Weighted clusters for the spin-1/2 Heisenberg model in a field on the ruby lattice, J = (1, 0.8), h = 1.2

Spins 1/2 sit on the infinite ruby lattice (3.4.6.4). Its 2D cell has six sites (A1 to A6), and A4(0,1) is A4 shifted by (0,1) cells. Each cell's twelve bonds form two symmetry classes:
class 1, J₁ = 1: A1–A3, A1–A6, A2–A4, A2–A5, A3–A6, A4–A5 (making triangles)
class 2, J₂ = 0.8: A1–A2, A1–A4(0,1), A2–A3(−1,0), A3–A5(0,1), A4–A6(−1,0), A5–A6 (making hexagons)
H = Σ J Sᵢ·Sⱼ − h Σ Sᶻᵢ counts each bond once, with h = 1.2 and ħ = 1. Bound the ground-state energy per site, e.

Bounds are rounded outwards (lower ones down, upper ones up). Unless stated otherwise, gaps and percentages come from the printed numbers.

Let c₁, c₂ be the means of ⟨S·S⟩ over each class and m that of ⟨Sᶻ⟩ over the sites. Then e = c₁ + 0.8 c₂ − 1.2 m. Let each bond take the field (1/3)|J| from each end. One bond splits by its total Sᶻ, with levels −0.75, 0.25, −1/12, 7/12 in class 1; −0.6, 0.2, −1/15, 7/15 in class 2. Term by term, e ≥ −0.75 − 0.6 = −1.3500.

Any state bounds e from above. These repeat a unit along the given cell vectors, perhaps with commuting or disjoint gates on top, so that interval arithmetic can evaluate them on the infinite lattice.
optimized unit | repeated by | e ≤
18 unentangled spins | (1,1) (1,−2) | −0.4411
18 spins with 36 commuting gates exp(−iθSᶻSᶻ), one a bond, in local axes | (1,1) (1,−2) | −0.5279
two 12-site clusters | (2,0) (0,2) | −0.5241
one 12-site and one 6-site cluster joined by four 4-site and one 2-site gate | (1,1) (1,−2) | −0.5471

For Anderson's cluster bound, spread one cell's total couplings, 6 for c₁, 4.8 for c₂ and −7.2 for m, over the matching terms in a cluster, to make an operator W. Averaged over its symmetry copies, ⟨W⟩ = 6e in the ground state, so e ≥ λ/6 for its lowest eigenvalue λ. The weights can be tuned, and other terms added with weights that cancel over equivalent places, since neither changes that average. These are six of 50 clusters tried with tuned weights, each the best trade-off of bound and simplicity in its size range, except V, picked as a weaker contrast:
I, A1 with its four neighbours: A1, A3, A6, A2, A4(0,1)
II, a class-2 bond with its six neighbours: A1, A2, A5, A6, A3, A4, A3(−1,0), A4(0,1)
III, a square with its six neighbours: A1, A2, A5, A6, A3, A4, A3(−1,0), A3(0,−1), A4(1,0), A4(0,1)
IV, a class-2 bond with its six neighbours and four further sites: A1, A2, A5, A6, A3, A4, A3(−1,0), A4(0,1), A5(0,1), A6(−1,0), A3(0,−1), A4(1,0)
V, a class-1 triangle with its six neighbours and three further sites: A1, A3, A6, A2, A5, A2(1,0), A4(1,0), A4(0,1), A5(0,1), A4, A2(0,1), A5(1,0)
VI, a square with its six neighbours and four further sites: A1, A2, A5, A6, A3, A4, A3(−1,0), A3(0,−1), A4(1,0), A4(0,1), A1(0,−1), A2(1,0), A5(0,1), A6(−1,0)

The table has certified lower bounds on e, with the number of free weights in brackets. The gap is from a row's best bound to the best trial state's energy, relative to that energy's magnitude, 0.5471.
cluster | sites | bonds by class | equal weights | tuned weights | added pair terms | added three-site terms | gap | seconds
I | 5 | 3+2 | −0.8286 | −0.6455 (3) | −0.6435 (5) | −0.6427 (6) | 17% | 0.1
II | 8 | 6+4 | −0.7204 | −0.6196 (7) | −0.6092 (21) | −0.5998 (57) | 9.6% | 0.8
III | 10 | 6+6 | −0.7081 | −0.6019 (4) | −0.5991 (12) | −0.5947 (30) | 8.7% | 2
IV | 12 | 8+8 | −0.7004 | −0.5997 (12) | −0.5949 (54) | not run | 8.7% | 5
V | 12 | 12+6 | −0.6789 | −0.6101 (4) | −0.6073 (10) | −0.6045 (32) | 10% | 5
VI | 14 | 10+10 | −0.6821 | −0.5950 (7) | −0.5906 (31) | not run | 8.0% | 12
On VI, tuned weights close 65% of the gap from −0.6821 and added pair terms 3.3%. The 10 sites of III beat the 12 of V by 0.0098.

Number the sites of VI from 1 to 14. Each row's terms share its weight evenly.
for | terms | equal weight | mean in a ground state of that W | tuned weight
c₁ | 1–4, 2–3 | 1.2 | −0.020 | 2.25
c₁ | 1–5, 2–6, 3–6, 4–5 | 2.4 | −0.274 | 3.63
c₁ | 7–14, 8–11, 9–12, 10–13 | 2.4 | −0.511 | 0.12
c₂ | 1–2, 3–4 | 0.96 | −0.293 | 2.09
c₂ | 1–10, 2–7, 3–8, 4–9 | 1.92 | −0.397 | 2
c₂ | 5–12, 5–13, 6–11, 6–14 | 1.92 | −0.326 | 0.71
m | 1, 2, 3, 4 | −72/35 | 0.109 | −5.02
m | 5, 6 | −36/35 | 0.009 | −1.12
m | 7, 8, 9, 10 | −72/35 | 0.015 | −0.8
m | 11, 12, 13, 14 | −72/35 | 0.122 | −0.26
Equal weights let c₁ be −0.511 on 7–14 but −0.020 on the equivalent 1–4. Tuning gives these two terms the weights 0.030 and 1.1, and both means become −0.178 in a mixture of the tuned W's lowest states. For total Sᶻ = 0, 1, 2, 3, 4, W's lowest levels are −3.5326, −3.5701, −3.5702, −3.5539, −3.4751, and no other sector goes below the least of them. With these rounded weights, interval Cholesky factorization proves W ≥ −3.5703, so e ≥ −0.5951. The table's −0.5950 comes from a separate certificate, with the weights tuned to seven decimals.

That optimum still tells apart operators that the lattice makes equivalent. Added terms equalize the sets (a), (b) and (c) in turn, each the best of up to four tried, using four of the 24 further free weights.
set | added terms | mean just before its turn | weight
(a) | SˣSˣ + SʸSʸ on 1–7, 2–10, 3–9, 4–8 | 0.156 | −0.21
(a) | SˣSˣ + SʸSʸ on 11–14, 12–13 | 0.260 | 0.21
(b) | Sᶻ₁Sᶻ₈, Sᶻ₂Sᶻ₉, Sᶻ₄Sᶻ₇, Sᶻ₃Sᶻ₁₀ | 0.001 | −0.04
(b) | Sᶻ₁Sᶻ₁₄, Sᶻ₂Sᶻ₁₃, Sᶻ₄Sᶻ₁₁, Sᶻ₃Sᶻ₁₂ | 0.013 | 0.25
(b) | Sᶻ₈Sᶻ₁₄, Sᶻ₉Sᶻ₁₃, Sᶻ₇Sᶻ₁₁, Sᶻ₁₀Sᶻ₁₂ | −0.013 | −0.21
(c) | Sᶻ₂Sᶻ₁₂, Sᶻ₃Sᶻ₁₃, Sᶻ₁Sᶻ₁₁, Sᶻ₄Sᶻ₁₄ | 0.012 | 0.18
(c) | Sᶻ₇Sᶻ₈, Sᶻ₉Sᶻ₁₀ | −0.014 | −0.18
The ten earlier weights are now 2.18, 3.77, 0.05, 1.96, 1.86, 0.98, −4.78, −1.41, −0.58, −0.43. With this rounding, W ≥ −3.5551, so e ≥ −0.5926, a gain of 0.0025. With unrounded weights, the three steps bring 71.4%, 12.3% and 16.3% of the gain. The table's −0.5906 comes from a separate certificate, with all 31 free weights tuned to seven decimals.

The best lower bound is the table's entry for VI with added pair terms, whose certificate isn't printed. So −0.5906 ≤ e ≤ −0.5471, which is 0.1060 to 0.1495 below the unentangled state's −0.4411. Diagonalizing 12 sites with periods (1,0) (1,−2) gives an uncertified −0.5587.
uncertified mean | optimum of cluster VI | best trial state | difference × coefficient in e
c₁ | −0.1767 | −0.1549 | 0.0218
c₂ | −0.3189 | −0.2773 | 0.0333
m | 0.1324 | 0.1421 | −0.0116
The last column adds up to 0.0435, which is cluster VI's gap.

Retuning cluster IV, without added terms, at other values of h gives these bounds, beside its uncertified means:
h | e ≥ | c₁ | c₂ | m
0.45 | −0.5387 | −0.20 | −0.41 | 0.03
0.7 | −0.5507 | −0.20 | −0.39 | 0.07
0.95 | −0.5710 | −0.19 | −0.36 | 0.10
1.45 | −0.6366 | −0.17 | −0.29 | 0.16
1.7 | −0.6806 | −0.15 | −0.26 | 0.19
2.2 | −0.7945 | −0.08 | −0.18 | 0.26
Used as a trial state at another h, the original ground state has energy e + (−m)(h − 1.2), which can't be below that row's bound. Since e ≤ −0.5471, h = 2.2 gives m ≤ (−0.7945 + 0.5471)/(−1) ≤ 0.248 and h = 0.45 gives m ≥ (−0.5387 + 0.5471)/0.75 ≥ 0.011.